Seven quantum particles joined as a network of 11 bonds: bounds from springs

Seven distinguishable particles of mass 1, except that number 6 has mass 4, move in the three-dimensional continuum at zero total momentum. They are bonded along 12, 15, 23, 24, 25, 27, 34, 45, 46, 56, 67, and H = Σpᵢ²/2mᵢ + Σ_bonds v(r), with ħ = 1. Bound the ground-state energy E for v = −1/r and v = r⁴.

Bounds are rounded outwards (lower ones down, upper ones up), and the constants in their formulas in the safe direction. Percentages come from the printed numbers.

If the kinetic energy is at least Σap², with each p conjugate to its bond, then E is at least the sum of the lowest levels e(a) of ap² + v. The naive split divides each particle's 1/2m equally among its bonds. Any springs kr²/2 on the bonds give a split that wastes nothing: if their ground state has ⟨r²⟩ = (3/2)D on a bond, then a = kD²/2 and p = Σₗ⟨rₗ·r⟩pₗ/⟨r²⟩ (optimized Hall–Post). In the tables D, a and e are rounded down in turn, and sums count each bond of a row. For k = 1 the normal modes' z = ω² solve (z − 2)(z² − 7z + 9)(4z³ − 43z² + 127z − 85) = 0, and are 0.945, 1.70, 2, 3.66, 5.30, 6.15, so Σω = ΣD ≈ 10.4.
bonds | naive a | D | a
12, 23 | 1/4 + 1/10 = 7/20 | 1.04893 | 0.55012
15, 34 | 1/4 + 1/8 = 3/8 | 1.06330 | 0.56530
24, 25 | 1/10 + 1/8 = 9/40 | 0.88219 | 0.38912
27 | 1/10 + 1/4 = 7/20 | 1.07521 | 0.57803
45 | 1/8 + 1/8 = 1/4 | 0.92450 | 0.42735
46, 56 | 1/8 + 1/24 = 1/6 | 0.75288 | 0.28341
67 | 1/24 + 1/4 = 7/24 | 0.88940 | 0.39551

For v = −1/r, scaling gives e(a) = −0.25/a. The best springs obey k ∝ 1/D^(3/2), solved by iteration (0.05 s) and rounded.
bond | naive e | e at k = 1 | tuned k | D | a | e
12 (×2) | −0.7143 | −0.4545 | 0.34 | 1.7156 | 0.5003 | −0.4998
15 (×2) | −0.6667 | −0.4423 | 0.35 | 1.6899 | 0.4997 | −0.5004
24 (×2) | −1.1112 | −0.6425 | 0.6 | 1.1849 | 0.4211 | −0.5937
27 | −0.7143 | −0.4326 | 0.39 | 1.5776 | 0.4853 | −0.5152
45 | −1.0000 | −0.5851 | 0.64 | 1.1297 | 0.4083 | −0.6123
46 (×2) | −1.5000 | −0.8822 | 1 | 0.8396 | 0.3524 | −0.7095
67 | −0.8572 | −0.6321 | 0.58 | 1.2070 | 0.4224 | −0.5919
Summing over bonds gives E ≥ −10.5559 (naive), −6.4928 (k = 1) and −6.3262 (tuned k). Parabolas α + 0.25 kr²/2 that touch v lie above it, so envelope theory gives Σα + (3/2)Σω ≤ −8.4275 + 11.2341 × √0.25, and E ≤ −2.8104. A Gaussian with variances sD has ⟨H⟩ ≤ 2.8086/s − 7.7653/√s, so E ≤ −5.3674 at s = 0.523. Write it as exp(−ρ²/4s). Any function of this hyperradius ρ sees at most −0.62414∇² − 31.550/ρ in 18 dimensions, the operator that reproduces those terms, so E ≤ −5.5184.
Thus −6.3262 ≤ E ≤ −5.5184. Relative to the best upper bound, the three splits fall short by 91%, 18% and 15%, and the envelope misses by 49%. Tuning the springs closes 17% of the gap left at k = 1.

For v = r⁴, scaling gives e(a) ≥ 3.79967 a^(2/3). The best springs obey k ∝ D, solved by iteration (0.06 s) and rounded.
bond | naive e | e at k = 1 | tuned k | D | a | e
12 (×2) | 1.887 | 2.5510 | 0.97 | 1.07198 | 0.55733 | 2.5732
15 (×2) | 1.975 | 2.5977 | 0.99 | 1.08771 | 0.58564 | 2.6597
24 (×2) | 1.405 | 2.0252 | 0.85 | 0.93687 | 0.37303 | 1.9689
27 | 1.887 | 2.6366 | 1 | 1.10531 | 0.61085 | 2.7354
45 | 1.507 | 2.1557 | 0.9 | 0.99122 | 0.44213 | 2.2051
46 (×2) | 1.150 | 1.6394 | 0.76 | 0.83308 | 0.26372 | 1.5625
67 | 1.671 | 2.0473 | 0.86 | 0.94583 | 0.38467 | 2.0097
Summing over bonds gives E ≥ 17.899 (naive), 24.4662 (k = 1) and 24.4788 (tuned k). Parabolas α + 3.52 kr²/2 that touch v lie below it, so envelope theory gives Σα + (3/2)Σω ≥ −6.964 + 14.854 × √3.52, and E ≥ 20.904. A Gaussian with variances sD has ⟨H⟩ ≤ 3.7137/s + 163.61 s², so E ≤ 24.789 at s = 0.225. Functions of its hyperradius see at most −0.82527∇² + 0.45448 ρ⁴ in 18 dimensions, so E ≤ 24.707.
Thus 24.4788 ≤ E ≤ 24.707. Relative to the best upper bound, the three splits fall short by 28%, 0.97% and 0.92%, and the envelope misses by 15%. Tuning the springs closes 5% of the gap left at k = 1.